Size consistency of a 2-RDM bound: one Si–H σ bond and one Si–Si σ bond of disilane with its H3–Si1–Si2–H6 dihedral at 90°, far from 4 electrons in 4 orbitals of isodiazene with its N1–N2 bond stretched to 2.20 Å

A. Disilane (H₆Si₂, SMILES [SiH3][SiH3], with its heavy atoms numbered from the left), turned about its Si1–Si2 bond so that the dihedral H3–Si1–Si2–H6 is 90° (from 60°). Bond lengths in Å: Si1–Si2 2.31; Si1–H5 1.47. We keep 4 electrons in 4 delocalized RHF/6-31G* orbitals, named by their main parts, and freeze the other 30. Filled in the mean field: 1 = σ(Si1–H5) + σ(Si1–Si2), 2 = σ(Si1–H5) − σ(Si1–Si2). Empty: 3 = σ*(Si1–Si2), 4 = σ*(Si1–H5).

B. Isodiazene (H₂N₂, SMILES [NH2+]=[N-], with its heavy atoms numbered from the left), with its N1–N2 bond stretched from 1.19 to 2.20 Å. We keep 4 electrons in 4 localized RHF/6-31G* orbitals, and freeze the other 12. Filled in the mean field: 5 = σ(N1–N2), 6 = p(N1). Empty: 7 = p(N2), 8 = σ*(N1–N2).

H = Σ h_pq E_pq + ½ Σ (pq|rs)(E_pq E_rs − δ_qr E_ps), where E_pq = a_p†a_q + b_p†b_q, and a and b annihilate up and down electrons. Our bounds are for this finite model, defined by these rounded integrals, with h_pq = h_qp, (pq|rs) = (qp|rs) = (rs|pq) and all others zero. All energies are in millihartree.
h11 = −1707, h22 = −1528, h33 = −957, h44 = −992, h55 = −1778, h66 = −1851, h77 = −1222, h88 = −1524, h12 = −37, h13 = −96, h14 = −23, h23 = 52, h24 = 48, h34 = −63, h58 = −335, h67 = 84
(11|11) = 436, (11|22) = 398, (11|33) = 327, (11|44) = 404, (22|22) = 394, (22|33) = 327, (22|44) = 376, (33|33) = 342, (33|44) = 277, (44|44) = 464, (55|55) = 479, (55|66) = 435, (55|77) = 400, (55|88) = 491, (66|66) = 624, (66|77) = 247, (66|88) = 411, (77|77) = 710, (77|88) = 507, (88|88) = 558
(12|12) = 139, (13|13) = 42, (14|14) = 63, (23|23) = 47, (24|24) = 67, (34|34) = 18, (56|56) = 24, (57|57) = 14, (58|58) = 192, (67|67) = 20, (68|68) = 19, (78|78) = 25
(11|12) = 32, (11|13) = 36, (11|23) = −19, (11|24) = −32, (11|34) = 29, (22|12) = 5, (22|13) = 13, (22|14) = −15, (22|23) = −11, (22|24) = −21, (22|34) = 12, (33|12) = −61, (33|13) = 13, (33|14) = 25, (33|23) = 12, (33|24) = 20, (33|34) = 3, (44|12) = 100, (44|13) = 31, (44|14) = −40, (44|23) = −49, (44|24) = −55, (44|34) = 21, (55|58) = 34, (55|67) = −9, (66|58) = 160, (66|67) = −65, (77|58) = −175, (77|67) = 61, (88|58) = −34, (88|67) = 7
(12|13) = 3, (12|14) = −37, (12|23) = −34, (12|24) = −53, (12|34) = 15, (13|14) = 19, (13|23) = −30, (13|24) = 10, (13|34) = 8, (14|23) = 4, (14|24) = 50, (23|34) = 2, (24|34) = −20, (56|57) = 1, (56|68) = 19, (56|78) = −8, (57|68) = −4, (57|78) = −17, (58|67) = −51

A and B are so far apart that they don't interact, but we treat them as one system, so N = 8. Does the error of a lower bound add over the two, and how cheaply can we bound the energy E of the lowest singlet to within 0.2, using no density matrix that covers a whole molecule? The variational 2-RDM (two-electron reduced density matrix) lower bound, or bootstrap, is a semidefinite program. Its unknowns are the one- and two-body moments (expectation values), and it minimizes ⟨H⟩ under conditions that the true state meets. The moments that it finds, the minimizer, need not be those of any state. They can be taken real, and averaged over spin rotations, the changes of orbitals' signs that leave H unchanged and a common phase of A's orbitals. We start with the sum rules ⟨N⟩ = 8, ⟨E_pq N⟩ = 8⟨E_pq⟩ and ⟨S²⟩ = 0, and with ⟨O†O⟩ ≥ 0 for every O that removes two electrons (the P condition), adds two (Q) or moves one (G). At each step we try further conditions, going on to larger ones, up to a limit, if none gains much. We shortlist them by their results, and from that list keep the cheapest that meets the target, or else the cheapest that gains at least half as much as the best.

For orbital 1, say, α1 = a1†a1, β1 = b1†b1, α1′ = 1 − α1, n1 = E11, m1 = 2 − n1, q1 = n1 − 1, S1 is its spin, and z1, s1 and d1 project on zero, single and double occupation. A configuration lists the number of electrons in each orbital. The upper bound comes from a trial state, here the lowest singlet eigenvector, at −8920.740. Its main configurations, with their weights rounded down, are 22002110 37.6%, 22002200 35.2%, 22001111 20.7%, 22000112 1.6%, 22000202 1.2%, 22002020 0.92%. Numbers are computed in floating point unless they are called proved. Proved bounds are rounded outwards. Unproved energies and gains can be off by 1 in their last digit, as we round them so that they add up. Working uses the printed numbers, an expectation value given without working uses the unrounded moments, and a 0 may be a small number rounded.

The best way to share the electrons is A with 4 electrons and spin 0, at −4342.738, and B with 4 electrons and spin 0, at −4578.002. On each alone, P, Q and G leave gaps of 0.373 and 5.038, which add up to 5.411. H has no terms that link A and B, so equally good minimizers can differ in the moments that do, and a difference or violation there may cost no energy.

Step 1. P, Q and G give −8926.505, which leaves a gap of 5.765. We show a few of the moments, rounded, in units of 10⁻⁴. We mostly pick ones that differ a lot from the trial state's, or that a test below depends on.
moment | meaning | trial state | minimizer
d8 | σ*(N1–N2) of B doubly occupied | 294 | 269
z5 | σ(N1–N2) of B empty | 293 | 267
q7n8 | excess electrons in p(N2) of B times electrons in σ*(N1–N2) of B | −307 | −475
S5·S6 | spin correlation of σ(N1–N2) of B and p(N1) of B | −179 | −288
S7·S8 | spin correlation of p(N2) of B and σ*(N1–N2) of B | −179 | −299
E85² | a pair from σ(N1–N2) of B to σ*(N1–N2) of B | 282 | −691
E85E76 | electrons from σ(N1–N2) of B to σ*(N1–N2) of B and from p(N1) of B to p(N2) of B | 4897 | 5098
Against the trial state, the minimizer changes the terms of H that move no electrons by +3.31. Among the others, it saves most on moving a pair from σ(N1–N2) of B to σ*(N1–N2) of B (−18.70).

From the trial state to the minimizer, A's mean number of electrons goes 4.0000 → 3.9999, its variance 0.0000 → 0.0001 and its squared spin 0.0000 → 0.0007. A's energy changes by −0.419, and B's by −5.346.

At each step we separately build a bound on each molecule's own energy, and may reserve a numbered test for one of them, even if other kinds of test promise more. To find the other numbered tests, we scan thousands of simple inequalities at the minimizer, and pick a few that it breaks, favouring short ones with a large estimated gain.

(1) An odd number of electrons in σ(N1–N2) of B, p(N2) of B and σ*(N1–N2) of B leaves a net spin. With Y = m5 − q7 − n8 and T = S5 + S7 + S8, Y + 2Tz is odd, so its square is at least 1, and averaging over rotations gives 3Y² + 4T² ≥ 3.
⟨Y²⟩ = ⟨1 + m5 + n8 + 2 z5 − s7 + 2 d8 − 2 m5q7 − 2 m5n8 + 2 q7n8⟩ = 10000 + 2806 + 2836 + 2(267) − 6166 + 2(269) − 2(−443) − 2(3357) + 2(−475) = 3770
⟨T²⟩ = ⟨¾ s5 + ¾ s7 + ¾ s8 + 2 S5·S7 + 2 S5·S8 + 2 S7·S8⟩ = ¾(2271) + ¾(6166) + ¾(2298) + 2(247) + 2(−1676) + 2(−299) ≈ 4595
⟨3Y² + 4T² − 3⟩ = 3(3770) + 4(4595) − 30000 = −310, which is impossible. The trial state gives 0.

(2) X = n8 − m5, the electrons in σ(N1–N2) of B and σ*(N1–N2) of B less 2, takes integer values, so X² ≥ X.
⟨X⟩ = ⟨n8 − m5⟩ = 2836 − 2806 = 30
⟨X²⟩ = ⟨m5 + n8 + 2 z5 + 2 d8 − 2 m5n8⟩ = 2806 + 2836 + 2(267) + 2(269) − 2(3357) = 0
⟨½X(X − 1)⟩ = ½(0) − ½(30) = −15, which is impossible. The trial state gives 2.9.

Erdahl's T1 condition is ⟨O†O + OO†⟩ ≥ 0 for any sum O of products of three annihilators. The three-body terms cancel. T2 is like T1, but for products of a creator followed by two annihilators. T2′ extends T2 by letting each of its two squares add its own single annihilators, on any of the same orbitals, to O. Braces limit O to some orbitals. Three sets in braces give the orbitals for each of O's three factors. Doublet or quartet limits O to that spin. We can ask that a few orbitals have a positive reduced density matrix, with only the electron numbers and spins that the other orbitals can complete. Its higher moments are new unknowns, shared with any other condition on those orbitals.
A condition's cost is its number of Lagrange multipliers: one for an equation or inequality, and r(r + 1)/2 for each spin block with r rows, which makes 6304 for P, Q and G. Its least eigenvalue is that of its matrix at the current minimizer, in the moments' units, with a row for each distinct product of operators. Its gain is the rise in the bound when we add it and solve again. A density matrix has a row for each allowed state. Higher moments are chosen to make the least eigenvalue as large as possible, even where kept conditions share them.
We usually include T1 or T2 on one whole molecule, drawn at random. To search for good orbitals for another condition, we estimate the gains of many choices, solve with up to three of the most promising, and list the best. Other candidates may just take the orbitals of a numbered test. In all we solve with 13 conditions, and list 8.
condition | cost | least eigenvalue | gain
(1) alone | 1 | – | 0.161
(2) for every choice of orbitals | 28 | – | 0.045
(1) for every choice of orbitals | 56 | – | 0.260
density matrix of {5,6,8} | 105 | −2.2 | 0.384
doublet T1 on {6,7}{5,7,8}{5,7,8} | 120 | −38 | 0.366
T1 on {5,6,7,8} | 220 | −42 | 0.559
T2′ on {5,6,7,8}†{8}{5,7,8} | 442 | −48 | 1.246
T2 on {5,6,7,8}†{5,8}{7,8} | 484 | −28 | 0.478
We keep T2′ on {5,6,7,8}†{8}{5,7,8}, and the gap falls to 4.519.

Step 2. The unit is now 10⁻⁵.
moment | meaning | trial state | minimizer
q7n8 | excess electrons in p(N2) of B times electrons in σ*(N1–N2) of B | −3066 | −4547
S5·S6 | spin correlation of σ(N1–N2) of B and p(N1) of B | −1793 | −3446
S7·S8 | spin correlation of p(N2) of B and σ*(N1–N2) of B | −1793 | −3466
E43 | an electron from σ*(Si1–Si2) of A to σ*(Si1–H5) of A | 266 | 122
E85² | a pair from σ(N1–N2) of B to σ*(N1–N2) of B | 2825 | −3480

A's mean number of electrons goes 4.0000 → 3.9998, its variance 0.0000 → 0.0002 and its squared spin 0.0000 → 0.0005. A's energy changes by −0.425, and B's by −4.094.

(3) An odd number of electrons in σ(N1–N2) of B, p(N1) of B and p(N2) of B leaves a net spin. With Y = m5 − q6 − q7 − 2 n8 + 1 and T = S5 + S6 + S7, Y + 2Tz is odd, so 3Y² + 4T² ≥ 3.
⟨Y²⟩ = ⟨3 + 3 m5 − 2 q6 − 2 q7 + 2 z5 − s6 − s7 + 8 d8 − 2 m5q6 − 2 m5q7 − 4 m5n8 + 2 q6q7 + 4 q6n8 + 4 q7n8⟩ = 300000 + 3(28649) − 2(34569) − 2(−34558) + 2(3090) − 62500 − 62621 + 8(3073) − 2(4255) − 2(−4385) − 4(34762) + 2(−37368) + 4(4303) + 4(−4547) = 77068
⟨T²⟩ = ⟨¾ s5 + ¾ s6 + ¾ s7 + 2 S5·S6 + 2 S5·S7 + 2 S6·S7⟩ = ¾(22470) + ¾(62500) + ¾(62621) + 2(−3446) + 2(2639) + 2(−46186) ≈ 16707
⟨3Y² + 4T² − 3⟩ = 3(77068) + 4(16707) − 300000 = −1968, which is impossible. The trial state gives 0.

(4) This tests the amplitude for moving an electron from σ*(Si1–Si2) of A to σ*(Si1–H5) of A with the T2 operators u = b3†a3a4 and v = b4†a3a4, writing (u,v) for ⟨u†v + vu†⟩.
(u,u) = ⟨α3β3′α4 + α3′β3α4′⟩ = ⟨½ n3 − d3 + ⅔ S3·S4⟩ = ½(1122) − 558 + ⅔(−5) ≈ −0.3, which is already impossible
(v,v) = ⟨α3α4β4′ + α3′α4′β4⟩ = ⟨½ n4 − d4 + ⅔ S3·S4⟩ = ½(1737) − 842 + ⅔(−5) ≈ 23.2
(u,v) = ⟨b4†b3 − b4†b3α3 − b4†b3α4⟩ = ⟨½ E43 − ½ E43n4 − ½ n3E43⟩ = ½(122) − ½(205) − ½(45) = −64
For O = u + v, (O,O) = −0.3 + 23.2 + 2(−64) ≈ −105, which is impossible. The trial state gives 3.4.

(5) Let F be the part of H on molecule B.
Diagonalizing it for each number of electrons and spin that can occur there, and rounding down to eighths, shows that F is at least: (0, 0) 0, (1, ½) −2009.375, (2, 0) −3355.875, (2, 1) −3331.5, (3, ½) −4185.25, (3, 3/2) −4060.375, (4, 0) −4578.125, (4, 1) −4560, (4, 2) −4178, (5, ½) −4527, (5, 3/2) −4350.25, (6, 0) −3950, (6, 1) −3966.625, (7, ½) −2814.625, (8, 0) −1003.
With X = n5 + n6 + n7 + n8 − 4 and T = S5 + S6 + S7 + S8, it follows that F ≥ L = −4578.125 − 171 X + 215 X² + 9 T². This is a subsystem constraint.
As plain numbers, the minimizer has ⟨F⟩ = −4582.096, ⟨X⟩ = 0.00016, ⟨X²⟩ = 0.0002 and ⟨T²⟩ = 0.0005, so ⟨F − L⟩ = −4582.096 + 4578.125 + 171(0.00016) − 215(0.0002) − 9(0.0005) ≈ −3.991, which is impossible. The trial state gives 0.12.

We solve with 12 conditions, and list 9.
condition | cost | least eigenvalue | gain
(5) alone | 1 | – | 3.953
(3) alone | 1 | – | 0.063
T2 on {3,4}†{3}{4} | 13 | −53 | 0.091
T2 on {5,6,8}†{7}{5,6} | 99 | −77 | 0.012
density matrix of {1,3,4} | 105 | −12 | 0.260
T2′ on {5,7}†{6}{5,7} | 115 | −57 | 0.006
doublet T1 on {2,4}{1,2,3}{1,3,4} | 171 | −106 | 0.476
T1 on {5,6,7,8} | 220 | −252 | 0.138
T1 on {1,2,3,4} | 220 | −121 | 0.484
We keep (5) alone, and the gap falls to 0.566.

Step 3. The unit is now 10⁻⁴.
moment | meaning | trial state | minimizer
d3 | σ*(Si1–Si2) of A doubly occupied | 51 | 55
m1n4 | holes in orbital 1 times electrons in σ*(Si1–H5) of A | 154 | 173
S5·S6 | spin correlation of σ(N1–N2) of B and p(N1) of B | −179 | −377
S7·S8 | spin correlation of p(N2) of B and σ*(N1–N2) of B | −179 | −362
E85² | a pair from σ(N1–N2) of B to σ*(N1–N2) of B | 282 | −850

A's mean number of electrons goes 4.0000 → 3.9998, its variance 0.0000 → 0.0000 and its squared spin 0.0000 → 0.0002. A's energy changes by −0.425, and B's by −0.141.

(6) This tests the amplitude for moving an electron from orbital 1 to orbital 2 with the T1 operators u = a1b2a3, v = a1b2a4, w = a1b1a4 and x = a1b1a3.
(u,u) = ⟨α1β2α3 + α1′β2′α3′⟩ = ⟨½ n3 + ¼ m1m2 − ¼ m1n3 − ¼ m2n3 − ⅓ S1·S2 + ⅓ S1·S3 − ⅓ S2·S3⟩ = 22
(v,v) = ⟨α1β2α4 + α1′β2′α4′⟩ = ⟨½ n4 + ¼ m1m2 − ¼ m1n4 − ¼ m2n4 − ⅓ S1·S2 + ⅓ S1·S4 − ⅓ S2·S4⟩ = 21
(w,w) = ⟨α1β1α4 + α1′β1′α4′⟩ = ⟨½ n4 + z1 − ½ m1n4⟩ = 44
(x,x) = ⟨α1β1α3 + α1′β1′α3′⟩ = ⟨½ n3 + z1 − ½ m1n3⟩ = 42
(u,v) = ⟨a4†a3 − a4†a3α1′ − a4†a3β2′⟩ = ⟨½ E43 − ⅙ E43m1 − ⅓ E43m2 − ⅙ E41E13 + ⅙ E42E23⟩ = −4
(u,w) = ⟨a4†b1†b2a3⟩ = ⟨⅓ E12E43 + ⅙ E42E13⟩ = −14
(u,x) = ⟨−b2†b1α1′ + b2†b1α3⟩ = ⟨−½ E21m1 + ⅓ E21n3 + ⅙ E31E23⟩ = 32
(v,w) = ⟨−b2†b1α1′ + b2†b1α4⟩ = ⟨−½ E21m1 + ⅓ E21n4 + ⅙ E41E24⟩ = −30
(v,x) = ⟨a4†b2†b1a3⟩ = ⟨⅓ E21E43 + ⅙ E41E23⟩ = 2
(w,x) = ⟨a4†a3 − a4†a3α1′ − a4†a3β1′⟩ = ⟨½ E43 − ½ E43m1⟩ = −21
For O = 5u + 5v + 4w − 2x, (O,O) = 25(22) + 25(21) + 16(44) + 4(42) + 50(−4) + 40(−14) − 20(32) + 40(−30) − 20(2) − 16(−21) = −357, which is impossible. The trial state gives 12.2.

(7) This tests the amplitude for moving two electrons from orbital 2 and σ*(Si1–Si2) of A to orbital 1 and σ*(Si1–H5) of A with the T2′ operators u = b3†a3b4, v = b1†b2a3 and w = α1′a3.
(u,u) = ⟨α3β3′β4 + α3′β3β4′⟩ = ⟨½ n3 − d3 − ⅔ S3·S4⟩ = ½(111) − 55 − ⅔(−1) ≈ 1.2
(v,v) = ⟨β1′β2α3 + β1β2′α3′⟩ = ⟨½ m2 − ¼ m1m2 + ¼ m1n3 − ¼ m2n3 − ⅓ S1·S2 + ⅓ S1·S3 − ⅓ S2·S3⟩ = ½(151) − ¼(66) + ¼(115) − ¼(131) − ⅓(−32) + ⅓(0) − ⅓(0) ≈ 66
(w,w) = ⟨α1′α3 + α1′α3′⟩ = ⟨½ m1⟩ = ½(135) = 67.5
(u,v) = ⟨−b1†b4†b3b2⟩ = ⟨−⅙ E12E43 + ⅙ E42E13⟩ = −⅙(−57) + ⅙(30) = 14.5
(u,w) = ⟨−b4†b3α1′⟩ = ⟨−⅓ E43m1 + ⅙ E41E13⟩ = −⅓(56) + ⅙(30) ≈ −13.7
(v,w) = ⟨b2†b1α1′⟩ = ⟨½ E21m1⟩ = ½(−18) = −9
For O = 6u − v + w, (O,O) = 36(1.2) + 66 + 67.5 − 12(14.5) + 12(−13.7) − 2(−9) ≈ −144, which is impossible. The trial state gives 92. Mixing in 144/236 ≈ 61% of the trial state would repair it, so alone it can close at most that much of the gap.

The Brillouin conditions are ⟨[H, E_pq]⟩ = 0, which holds in any eigenstate.
We solve with 13 conditions, and list 10.
condition | cost | least eigenvalue | gain
(7) alone | 1 | – | 0.081
(7) with any coefficients | 6 | −3.8 | 0.084
Brillouin conditions | 28 | – | 0.000
T1 on {1,2,3} | 37 | −3.0 | 0.052
density matrix of {1,3,4} | 105 | −1.0 | 0.277
T2′ on {4}†{1,3}{1,3,4} | 111 | −4.5 | 0.107
doublet T1 on {1,2,3,4} | 210 | −9.4 | 0.438
T1 on {1,2,3,4} | 220 | −9.4 | 0.438
T2 on {1,3,4}†{1,3}{1,3,4} | 345 | −7.0 | 0.239
T2 on {1,2,3,4} | 2380 | −14 | 0.442
We keep doublet T1 on {1,2,3,4}, and the gap falls to 0.128.

In place of our additions, the density matrices of {1,2,3,4} and {5,6,7,8} would treat each molecule exactly, cost 1890 and leave 0.000. Since H conserves A's number of electrons, we could also fix it with further sum rules, and take the least of the bounds for all possible numbers. For those nearest the trial state's, P, Q and G alone then give −8401.597 for 3, −8926.366 for 4 and −8264.686 for 5.

Our three additions cost 653, and meet the target. Leaving out each addition in turn would lose 0.000, 3.907 and 0.438. So T2′ on {5,6,7,8}†{8}{5,7,8}, the costliest that the target can spare, could now be dropped, which would save 442 and leave a gap of 0.128. For comparison, P, Q and G would leave 4.758 with all of T1 at a cost of 15792, or 0.032 with all of T2′ at a cost of 164856.

For the conditions that we kept, the Lagrange multipliers write H as a constant plus terms with nonnegative expectation values (a sum-of-squares certificate, too long to print). Rounding them and the trial state, checking in exact arithmetic and rounding the result outwards proves −8920.869 ≤ E ≤ −8920.740.
Evaluating the certificate in the trial state shows where the remaining gap is, rounded so as to add up: 0.002 in P, 0.003 in G and 0.123 in (5). The other conditions have under 0.001 each.